A quantum dot of 13 unit cubes in three layers

Layer 1:
· · · ·
· A · ·
B C · ·
D · · ·

Layer 2:
· E F ·
· G H ·
I J K ·
· · · ·

Layer 3:
· · · ·
· · · ·
· · L M
· · · ·

Layers are stacked along z, with x to the right and y up the page. Bound the lowest eigenvalue λ of the continuum −∇² in the union of A to M, with ψ = 0 on its surface. Where is the coarse lower bound's slack?

Bounds are rounded outwards (lower ones down, upper ones up). Gaps come from the printed bounds.

Enlarging the dot lowers λ, so the enclosing 4×4×3 box gives λ ≥ π²(1/16 + 1/16 + 1/9) ≥ 2.330. The ball of the same volume 13, with a radius just under 1.4587, lies lower too (Faber–Krahn), so λ ≥ π²/1.4587² ≥ 4.638. Along a wall-to-wall chord of length ℓ, the kinetic energy is at least π²/ℓ² per unit probability. Summed over the axis-parallel chords through a point, 1/ℓ² is 1/9 + 1/9 + 1/4 = 17/36 in J and K; 1/9 + 1/4 + 1/4 = 11/18 in G; 1/4 + 1/4 + 1/4 = 3/4 in B and C; 1/9 + 1/4 + 1 = 49/36 in E, F, H and I; 1/4 + 1/4 + 1 = 3/2 in A and L; 1/4 + 1 + 1 = 9/4 in D and M. So λ ≥ 17π²/36 ≥ 4.660.

A plane section, which costs at least its own lowest level (certified separately), can replace two of the chords. Each cube then pays for its section and for the chord normal to it.

normal | sections and their lower bounds | a cheapest cube | λ ≥
x | ACEGJ 4.69; FHKL 9.35; BDI 9.58; M 19.73 | J: 4.69 + π²/9 | 5.78
y | BCIJKLM 4.66; AGH 9.58; EF 12.33; D 19.73 | J: 4.66 + π²/9 | 5.75
z | EFGHIJK 3.47; ABCD 8.58; LM 12.33 | G: 3.47 + π²/4 | 5.93

The inscribed 2×3×1 box EFGHJK gives λ ≤ 49π²/36 ≤ 13.44. A better trial state mixes the normalized ground states of four boxes, each extended by zero: u₁ on EFGHJK (2×3×1, level 13.44), u₂ on ACGJ (1×2×2, level 14.81), u₃ on BCIJ (2×1×2, level 14.81) and u₄ on KL (1×1×2, level 22.21). Where they overlap, (∫uᵢuⱼ, ∫∇uᵢ·∇uⱼ) is (0.291, 1.77) for u₁u₂; (0.0684, 0.0751) for u₁u₃; (0.129, 0.779) for u₁u₄; (0.360, 2.67) for u₂u₃. These are rounded to the safe side, and ψ = 10u₁ + 8u₂ + 6u₃ + u₄ has ∫ψ² ≥ 292.908 and ∫|∇ψ|² ≤ 3411.322, so λ ≤ 11.65.

Hersch's method gives each shared face its own number p, and adds p∫ψ² over that face to the energy on one side and −p∫ψ² on the other, which changes nothing in total. Each cube then separates into intervals with these Robin coefficients at their ends (∞ at walls), and λ is at least the lowest cube's level. The table gives each interval's two coefficients and its ground state, with rounded constants and coordinates measured within the cube, and adds up the exact levels, each rounded down.

cube | x ends: ground state | y | z | level ≥
A | (∞, ∞): sin(πx) | (−0.9, ∞): sin(0.542(1−y)) | (∞, −1.3): sinh(0.978z) | 9.86 + 0.29 − 0.96 = 9.19
B | (∞, −1.1): sinh(0.553x) | (3.2, ∞): sin(2.48(1−y)) | (∞, 0.5): sin(1.84z) | −0.31 + 6.15 + 3.37 = 9.21
C | (1.1, ∞): sin(2.06(1−x)) | (∞, 0.9): sin(1.99y) | (∞, −0.6): sin(1.05z) | 4.24 + 3.97 + 1.10 = 9.31
D | (∞, ∞): sin(πx) | (∞, −3.2): sinh(3.19y) | (∞, ∞): sin(πz) | 9.86 − 10.18 + 9.86 = 9.54
E | (∞, 0.5): sin(1.84x) | (−2.1, ∞): sinh(2.03(1−y)) | (∞, ∞): sin(πz) | 3.37 − 4.12 + 9.86 = 9.11
F | (−0.5, ∞): sin(1.17(1−x)) | (−1.6, ∞): sinh(1.43(1−y)) | (∞, ∞): sin(πz) | 1.35 − 2.04 + 9.86 = 9.17
G | (∞, 1.3): sin(2.12x) | (−0.6, 2.1): sin(0.399(1−y) + 0.19) | (1.3, ∞): sin(2.12(1−z)) | 4.49 + 0.15 + 4.49 = 9.13
H | (−1.3, ∞): sinh(0.978(1−x)) | (−0.5, 1.6): sin(0.468(1−y) + 0.28) | (∞, ∞): sin(πz) | −0.96 + 0.21 + 9.86 = 9.11
I | (∞, −1.6): sinh(1.43x) | (∞, ∞): sin(πy) | (−0.5, ∞): sin(1.17(1−z)) | −2.04 + 9.86 + 1.35 = 9.17
J | (1.6, 1): cos(1.44x − 0.84) | (∞, 0.6): sin(1.88y) | (0.6, ∞): sin(1.88(1−z)) | 2.08 + 3.53 + 3.53 = 9.14
K | (−1, ∞): (1−x) | (∞, 0.5): sin(1.84y) | (∞, 2.6): sin(2.40z) | 3.37 + 5.74 = 9.11
L | (∞, 3.2): sin(2.48x) | (∞, ∞): sin(πy) | (−2.6, ∞): sinh(2.57(1−z)) | 6.15 + 9.86 − 6.61 = 9.40
M | (−3.2, ∞): sinh(3.19(1−x)) | (∞, ∞): sin(πy) | (∞, ∞): sin(πz) | −10.18 + 9.86 + 9.86 = 9.54

Hence λ ≥ 9.11, set by E, H and K, which beats the planes' 5.93. Subdividing tightens this. Each row below uses the optimal p on its grid for the lower bound, and Rayleigh–Ritz with piecewise triquadratic functions for the upper one. Graded parts grow as 1:3:5 from both ends.

parts per side | numbers p | functions | lower | upper | gap/upper | time
1 | 16 | 33 | 9.19 | 10.80 | 15% | 10 ms
2 equal | 220 | 507 | 9.70 | 10.60 | 8.5% | 0.2 s
4 equal | 2128 | 5271 | 10.08 | 10.51 | 4.1% | 0.6 s
4 graded | 2128 | 5271 | 10.18 | 10.48 | 2.9% | 0.6 s
6 graded | 7596 | 19283 | 10.31 | 10.47 | 1.5% | 4.4 s

With undivided cubes, the best p makes all 13 levels equal, and their Lagrange multipliers act as probabilities. On the best trial state the 13 inequalities have a total slack of 10.47 − 9.19 ≈ 1.3. The shares, uncertified, are:

cube | multiplier | trial probability | slack
J | 27.0% | 30.2% | 31.6%
G | 21.2% | 23.9% | 22.5%
C | 15.6% | 14.9% | 16.0%
H | 7.4% | 7.3% | 2.4%
A | 7.5% | 7.1% | 3.8%
K | 7.7% | 6.3% | 11.8%
B | 6.2% | 4.1% | 7.1%
I | 3.9% | 3.8% | 2.4%
E | 1.1% | 1.3% | 0.5%
F | 0.7% | 0.8% | 0.1%
L | 1.0% | 0.2% | 1.3%
D | 0.6% | 0.1% | 0.5%
M | 0.1% | <0.1% | <0.1%